From DG towards DQG, one inequality at a time: the butadiynyl radical (HCCCC), (7e, 6o)

The model geometry is planar Cs, with these bond lengths in Å: C1–C2 1.23; C2–C3 1.34; C3–C4 1.28; C1–H 1.07. Angles: C2–C1–H 180°, C1–C2–C3 180°, C4–C3–C2 168°. H is the Coulomb Hamiltonian of 7 electrons in the 6 natural orbitals of a ²A′ CASSCF/def2-SVP solution, with 9 inner orbitals (9 a′) kept full. This finite model is defined by its integrals in double precision, and its lower bounds say nothing about the continuum.

Orbitals (Cs labels; main atomic weights):
1 (a′): on C4; C4 2s 58%, C4 2p 38%
2 (a″): π(C–C); C3 2p 37%, C2 2p 33%, C1 2p 16%
3 (a″): π(C1–C2, C3–C4); C1 2p 37%, C4 2p 26%, C3 2p 21%
4 (a′): in-plane π(C3–C4); C3 2p 49%, C4 2p 35%
5 (a″): π*(C1–C2, C3–C4); C4 2p 42%, C1 2p 28%, C2 2p 16%
6 (a″): π*(C–C); C2 2p 35%, C3 2p 28%, C1 2p 19%

The determinant Φ with occupations |222100⟩ and unpaired spins up lies at −151.6930 hartree. E is H's lowest doublet eigenvalue, in millihartree (mEh) from there, and −E will be called the correlation energy. Starting from the DG lower bound, how much does each short violated inequality of type Q buy?

Energy bounds are rounded outwards (lower ones down, upper ones up). The gaps and percentages that follow come from the printed numbers.

⟨H⟩ is linear in the one- and two-electron density matrices (the moments), so its minimum under conditions that every state obeys is a lower bound, here certified in interval arithmetic. The minimizing moments are called the optimum. With annihilators a, occupations n = a†a and their total N, ⟨B†B⟩ ≥ 0 for any linear combination B of monomials aa (D), a†a† (Q) or a†a (G). With S_z = S = 1/2, the sum rules are ⟨X(N↑ − 4)⟩ = ⟨X(N↓ − 3)⟩ = ⟨XS₊⟩ = 0 for X = 1 or a†a.

Full CI (102 ²A′ functions) gives a state Ψ with the leading weights |222100⟩ 0.930, |220120⟩ 0.026, |211111⟩ 0.025, |202120⟩ 0.0056, |202102⟩ 0.0039, |220102⟩ 0.0036 and occupations 1.992, 1.953, 1.913, 1.001, 0.096, 0.045. Ψ proves E ≤ −54.30 and is numerically exact, so a lower bound's gap to that is its own slack. DG gives E ≥ −64.17, a gap of 18% of the correlation energy, and DQG gives E ≥ −57.79 (6.4%, in 0.2 s). Each step below finds a few monomials that expose a violation in the last optimum, imposes the condition on all their combinations (a small block of its matrix), and minimizes again. Progress is given as a share of the way from DG to DQG. Moments are uncertified, and those of the DG optimum include the occupations 1.971, 1.947, 1.875, 1.027, 0.122, 0.058.

Step 1. The optimum violates Q on orbitals 1 [on C4] and 5 [π*(C1–C2, C3–C4)]. Take B₁ = a†₅↑a†₅↓ and B₂ = a†₁↑a†₁↓.
rounded mean of | Ψ | DG
B₁†B₁ = (1−n₅↑)(1−n₅↓) = 1 − n₅↑ − n₅↓ + n₅↑n₅↓ | 0.938 | 0.928
B₂†B₂ = (1−n₁↑)(1−n₁↓) = 1 − n₁↑ − n₁↓ + n₁↑n₁↓ | 0.004 | 0.000
B₁†B₂ = a₅↓a₅↑a†₁↑a†₁↓ = a†₁↑a†₁↓a₅↓a₅↑ | −0.043 | −0.091
In the last column B₂ has a mean square of about zero, which by Cauchy–Schwarz leaves no room for such a cross term. For B = B₁ + 7B₂, ⟨B†B⟩ = 0.928 + 49×0.000 − 14×0.091 = −0.346, against 0.532 in Ψ. Then E ≥ −63.87, up by 0.30, and 4.7% of the way.

Step 2. The optimum violates Q on orbitals 1 [on C4], 3 [π(C1–C2, C3–C4)] and 5 [π*(C1–C2, C3–C4)]. Take B₁ = a†₅↑a†₅↓, B₂ = a†₃↑a†₃↓ and B₃ = a†₁↑a†₁↓.
rounded mean of | Ψ | after step 1
B₁†B₁ = (1−n₅↑)(1−n₅↓) = 1 − n₅↑ − n₅↓ + n₅↑n₅↓ | 0.938 | 0.928
B₂†B₂ = (1−n₃↑)(1−n₃↓) = 1 − n₃↑ − n₃↓ + n₃↑n₃↓ | 0.030 | 0.036
B₃†B₃ = (1−n₁↑)(1−n₁↓) = 1 − n₁↑ − n₁↓ + n₁↑n₁↓ | 0.004 | 0.006
B₁†B₂ = a₅↓a₅↑a†₃↑a†₃↓ = a†₃↑a†₃↓a₅↓a₅↑ | −0.156 | −0.175
B₁†B₃ = a₅↓a₅↑a†₁↑a†₁↓ = a†₁↑a†₁↓a₅↓a₅↑ | −0.043 | −0.077
B₂†B₃ = a₃↓a₃↑a†₁↑a†₁↓ = a†₁↑a†₁↓a₃↓a₃↑ | 0.007 | −0.003
For B = B₁ + 3B₂ + 3B₃, the last column gives ⟨B†B⟩ = 0.928 + 9×0.036 + 9×0.006 − 6×0.175 − 6×0.077 − 18×0.003 = −0.260, against 0.176 in Ψ. Then E ≥ −63.56, up by 0.31, and 9.6% of the way.

Step 3. The optimum violates Q on orbitals 2 [π(C–C)], 3 [π(C1–C2, C3–C4)], 5 [π*(C1–C2, C3–C4)] and 6 [π*(C–C)]. Take B₁ = a†₃↑a†₅↑ and B₂ = a†₂↑a†₆↑.
rounded mean of | Ψ | after step 2
B₁†B₁ = (1−n₃↑)(1−n₅↑) = 1 − n₃↑ − n₅↑ + n₃↑n₅↑ | 0.012 | 0.011
B₂†B₂ = (1−n₂↑)(1−n₆↑) = 1 − n₂↑ − n₆↑ + n₂↑n₆↑ | 0.014 | 0.005
B₁†B₂ = a₅↑a₃↑a†₂↑a†₆↑ = a†₂↑a†₆↑a₅↑a₃↑ | −0.012 | −0.012
In the last column the cross term's size exceeds the Cauchy–Schwarz limit √(0.011×0.005) = 0.007. For B = B₁ + B₂, ⟨B†B⟩ = 0.011 + 0.005 − 2×0.012 = −0.008, against 0.002 in Ψ. Then E ≥ −63.43, up by 0.13, and 12% of the way.

Step 4. The optimum violates Q on orbitals 1 [on C4], 2 [π(C–C)], 3 [π(C1–C2, C3–C4)], 5 [π*(C1–C2, C3–C4)] and 6 [π*(C–C)]. Take B₁ = a†₅↓a†₆↑, B₂ = a†₂↓a†₃↑ and B₃ = a†₁↑a†₁↓.
rounded mean of | Ψ | after step 3
B₁†B₁ = (1−n₅↓)(1−n₆↑) = 1 − n₅↓ − n₆↑ + n₅↓n₆↑ | 0.943 | 0.932
B₂†B₂ = (1−n₂↓)(1−n₃↑) = 1 − n₂↓ − n₃↑ + n₂↓n₃↑ | 0.013 | 0.020
B₃†B₃ = (1−n₁↑)(1−n₁↓) = 1 − n₁↑ − n₁↓ + n₁↑n₁↓ | 0.004 | 0.006
B₁†B₂ = a₆↑a₅↓a†₂↓a†₃↑ = a†₂↓a†₃↑a₆↑a₅↓ | −0.089 | −0.092
B₁†B₃ = a₆↑a₅↓a†₁↑a†₁↓ = a†₁↑a†₁↓a₆↑a₅↓ | −0.027 | −0.061
B₂†B₃ = a₃↑a₂↓a†₁↑a†₁↓ = a†₁↑a†₁↓a₃↑a₂↓ | 0.005 | −0.006
For B = B₁ + 4B₂ + 5B₃, the last column gives ⟨B†B⟩ = 0.932 + 16×0.020 + 25×0.006 − 8×0.092 − 10×0.061 − 40×0.006 = −0.184, against 0.469 in Ψ. Then E ≥ −63.32, up by 0.11, and 13% of the way.

Step 5. The optimum violates Q on orbitals 1 [on C4], 3 [π(C1–C2, C3–C4)] and 5 [π*(C1–C2, C3–C4)]. Take B₁ = a†₃↓a†₅↑, B₂ = a†₃↑a†₅↓ and B₃ = a†₁↑a†₁↓.
rounded mean of | Ψ | after step 4
B₁†B₁ = (1−n₃↓)(1−n₅↑) = 1 − n₃↓ − n₅↑ + n₃↓n₅↑ | 0.009 | 0.034
B₂†B₂ = (1−n₃↑)(1−n₅↓) = 1 − n₃↑ − n₅↓ + n₃↑n₅↓ | 0.009 | 0.012
B₃†B₃ = (1−n₁↑)(1−n₁↓) = 1 − n₁↑ − n₁↓ + n₁↑n₁↓ | 0.004 | 0.007
B₁†B₂ = a₅↑a₃↓a†₃↑a†₅↓ = a†₃↑a†₅↓a₅↑a₃↓ | 0.003 | 0.005
B₁†B₃ = a₅↑a₃↓a†₁↑a†₁↓ = a†₁↑a†₁↓a₅↑a₃↓ | 0.000 | 0.019
B₂†B₃ = a₅↓a₃↑a†₁↑a†₁↓ = a†₁↑a†₁↓a₅↓a₃↑ | 0.000 | −0.012
For B = B₁ − B₂ − B₃, the last column gives ⟨B†B⟩ = 0.034 + 0.012 + 0.007 − 2×0.005 − 2×0.019 − 2×0.012 = −0.019, against 0.016 in Ψ. Then E ≥ −63.19, up by 0.13, and 15% of the way.

Step 6. The optimum violates Q on orbitals 1 [on C4], 5 [π*(C1–C2, C3–C4)] and 6 [π*(C–C)]. Take B₁ = a†₁↑a†₆↓ and B₂ = a†₁↑a†₅↓.
rounded mean of | Ψ | after step 5
B₁†B₁ = (1−n₁↑)(1−n₆↓) = 1 − n₁↑ − n₆↓ + n₁↑n₆↓ | 0.003 | 0.005
B₂†B₂ = (1−n₁↑)(1−n₅↓) = 1 − n₁↑ − n₅↓ + n₁↑n₅↓ | 0.001 | −0.002
B₁†B₂ = −(1 − n₁↑)a†₅↓a₆↓ | 0.002 | 0.007
The last column's −0.002 for B₂ is already impossible, and the cross term makes it worse. For B = B₁ − B₂, ⟨B†B⟩ = 0.005 − 0.002 − 2×0.007 = −0.011, against 0.000 in Ψ. Then E ≥ −62.72, up by 0.47, and 23% of the way.

Step 7. The optimum violates Q on orbitals 1 [on C4], 2 [π(C–C)], 3 [π(C1–C2, C3–C4)], 5 [π*(C1–C2, C3–C4)] and 6 [π*(C–C)]. Take B₁ = a†₅↑a†₆↓, B₂ = a†₂↑a†₃↓ and B₃ = a†₁↑a†₁↓.
rounded mean of | Ψ | after step 6
B₁†B₁ = (1−n₅↑)(1−n₆↓) = 1 − n₅↑ − n₆↓ + n₅↑n₆↓ | 0.943 | 0.928
B₂†B₂ = (1−n₂↑)(1−n₃↓) = 1 − n₂↑ − n₃↓ + n₂↑n₃↓ | 0.013 | 0.015
B₃†B₃ = (1−n₁↑)(1−n₁↓) = 1 − n₁↑ − n₁↓ + n₁↑n₁↓ | 0.004 | 0.006
B₁†B₂ = a₆↓a₅↑a†₂↑a†₃↓ = a†₂↑a†₃↓a₆↓a₅↑ | −0.089 | −0.084
B₁†B₃ = a₆↓a₅↑a†₁↑a†₁↓ = a†₁↑a†₁↓a₆↓a₅↑ | 0.027 | 0.053
B₂†B₃ = a₃↓a₂↑a†₁↑a†₁↓ = a†₁↑a†₁↓a₃↓a₂↑ | −0.005 | 0.009
For B = B₁ + 4B₂ − 5B₃, the last column gives ⟨B†B⟩ = 0.928 + 16×0.015 + 25×0.006 − 8×0.084 − 10×0.053 − 40×0.009 = −0.244, against 0.469 in Ψ. Then E ≥ −62.58, up by 0.14, and 25% of the way.

Step 8. The optimum violates Q on orbitals 1 [on C4], 5 [π*(C1–C2, C3–C4)] and 6 [π*(C–C)]. Take B₁ = a†₁↑a†₆↑ and B₂ = a†₁↑a†₅↑.
rounded mean of | Ψ | after step 7
B₁†B₁ = (1−n₁↑)(1−n₆↑) = 1 − n₁↑ − n₆↑ + n₁↑n₆↑ | 0.0027 | 0.0067
B₂†B₂ = (1−n₁↑)(1−n₅↑) = 1 − n₁↑ − n₅↑ + n₁↑n₅↑ | 0.0011 | −0.0014
B₁†B₂ = −(1 − n₁↑)a†₅↑a₆↑ | 0.0017 | 0.0063
The last column's −0.0014 for B₂ is already impossible, and the cross term makes it worse. For B = B₁ − B₂, ⟨B†B⟩ = 0.0067 − 0.0014 − 2×0.0063 = −0.0073, against 0.0004 in Ψ. Then E ≥ −62.26, up by 0.32, and 30% of the way.

Step 9. The optimum violates Q on orbitals 1 [on C4] and 5 [π*(C1–C2, C3–C4)]. For B = a†₁↓a†₅↑, B†B = (1−n₁↓)(1−n₅↑) = 1 − n₁↓ − n₅↑ + n₁↓n₅↑ has the mean 0.001 in Ψ, but −0.004 in that optimum. Then E ≥ −62.24, up by 0.02, and 30% of the way.

Step 10. The optimum violates Q on orbitals 2 [π(C–C)], 3 [π(C1–C2, C3–C4)], 5 [π*(C1–C2, C3–C4)] and 6 [π*(C–C)]. Take B₁ = a†₃↑a†₆↑ and B₂ = a†₂↑a†₅↑.
rounded mean of | Ψ | after step 9
B₁†B₁ = (1−n₃↑)(1−n₆↑) = 1 − n₃↑ − n₆↑ + n₃↑n₆↑ | 0.030 | 0.030
B₂†B₂ = (1−n₂↑)(1−n₅↑) = 1 − n₂↑ − n₅↑ + n₂↑n₅↑ | 0.008 | 0.002
B₁†B₂ = a₆↑a₃↑a†₂↑a†₅↑ = a†₂↑a†₅↑a₆↑a₃↑ | −0.014 | −0.014
In the last column the cross term's size exceeds the Cauchy–Schwarz limit √(0.030×0.002) = 0.008. For B = B₁ + 2B₂, ⟨B†B⟩ = 0.030 + 4×0.002 − 4×0.014 = −0.018, against 0.006 in Ψ. Then E ≥ −62.09, up by 0.15, and 33% of the way.

Some later steps, taken in the same way:
step | type | the block's lowest eigenvalue | E ≥ | of the way | gap over −E
15 | Q | −0.0021 | −61.82 | 37% | 14%
20 | Q | −0.0032 | −61.51 | 42% | 13%
30 | Q | −0.0015 | −61.28 | 45% | 13%
40 | Q | −0.00034 | −61.20 | 47% | 13%

At step 10, withdrawing the block of step 1, 2, 3, 4, 5, 6, 7, 8, 9 or 10 would cost under 0.01, 0.89, 0.35, 0.14, 0.11, 0.12, 0.18, 0.41, 0.01 or 0.15 mEh. After step 40, the whole matrix still has an eigenvalue of −0.020 in Q.